6 repelling beads joined by 12 springs

Classical beads a to f move in three dimensions. Each of the springs ab, ac, ad, ae, bc, bd, be, cd, ce, de, df, ef has the energy r²/2, and each of the 15 pairs of beads adds −ln r, r being their distance. Springs can cross. Enclose the lowest energy E₀.

Bounds are rounded outwards (lower ones down, upper ones up), the best c down, and energies in other dimensions up. Unless stated otherwise, gaps come from the printed bounds.

For any w > 0, −ln r ≥ m(w) − wr²/2 with m = (1 + ln w)/2, and equality at w = 1/r². Giving each pair a weight w leaves Σ m(w) plus a quadratic form in the positions, with the matrix Ω = L − L(w), where L is the springs' graph Laplacian and L(w) that of the weights. So Ω ⪰ 0 proves E₀ ≥ Σ m(w).

Equal weights. The degrees are 4, 4, 4, 5, 5, 2, and det(λ − L) = λ(λ − 2)(λ − 5)²(λ − 6)². Its lowest nonzero root, 2, must cover the eigenvalue 6w of L(w), so w = 0.3333 (rounded down) and E₀ ≥ −0.75.

Paths. There are 12, 3 pairs at graph distances D = 1, 2. Try w = c/D². By Cauchy–Schwarz a pair's r² is at most D times the sum of r² along a shortest path, so it loads each spring there by c/D, shared equally among such paths. The loads, divided by c, are
df ef: 1 + (3/2)/2 = 1.75
ad ae bd be cd ce: 1 + (1/2)/2 = 1.25
ab ac bc de: 1
Loads up to 1 keep Ω ⪰ 0, so c ≈ 0.5714. The unrounded c gives m ≈ 0.2202, −0.4730 and E₀ ≥ 1.22. Testing Ω directly allows c = 0.6666, for 2.37.

Free weights. E is convex in the Gram matrix of the beads, so its minimum in 5 dimensions is easy to find, and its unrounded distances give the best w, here rounded down.
pairs | D | r | w | m | r in 3D
ab ac bc | 1 | 0.957 | 1.09 | 0.5431 | 0.92–0.99
ad ae bd be cd ce | 1 | 1.140 | 0.769 | 0.3687 | 1.00–1.33
de | 1 | 0.795 | 1.58 | 0.7287 | 0.75
df ef | 1 | 1.383 | 0.523 | 0.1759 | 1.37–1.38
af bf cf | 2 | 2.306 | 0.188 | −0.3357 | 2.32–2.37
Ω has the diagonal 0.094, 0.094, 0.094, 0.59, 0.59, 0.39, and exact elimination finds only the positive pivots 0.09, 0.008, 0.006, 0.006, 0.003. So E₀ ≥ 3.914. Weights of 14 digits (<0.01 s) give 3.920, and with the best of 150 descents in 3D,
3.920 ≤ E₀ ≤ 3.995.

Relative to the spring energy, which the virial theorem fixes at 7.5, the gap is 63% with equal weights, 37% with paths, 22% with the best c and 1.0% with free weights. The relaxed optimum spans 4 dimensions (numerically), with Σx² = 3.93, 0.458, 0.458, 0.316 along its principal axes. The trial has Σx² = 4.07, 0.673, 0.486. Of the gap, from unrounded values, 0.7% is the quadratic form Ω, and the tangents lose 99.3%, led by the rows of ad (86.6%), ab (6.5%) and de (4.9%). The best energies found in 1D (5.965) and in 2D (4.316) obey the same bound.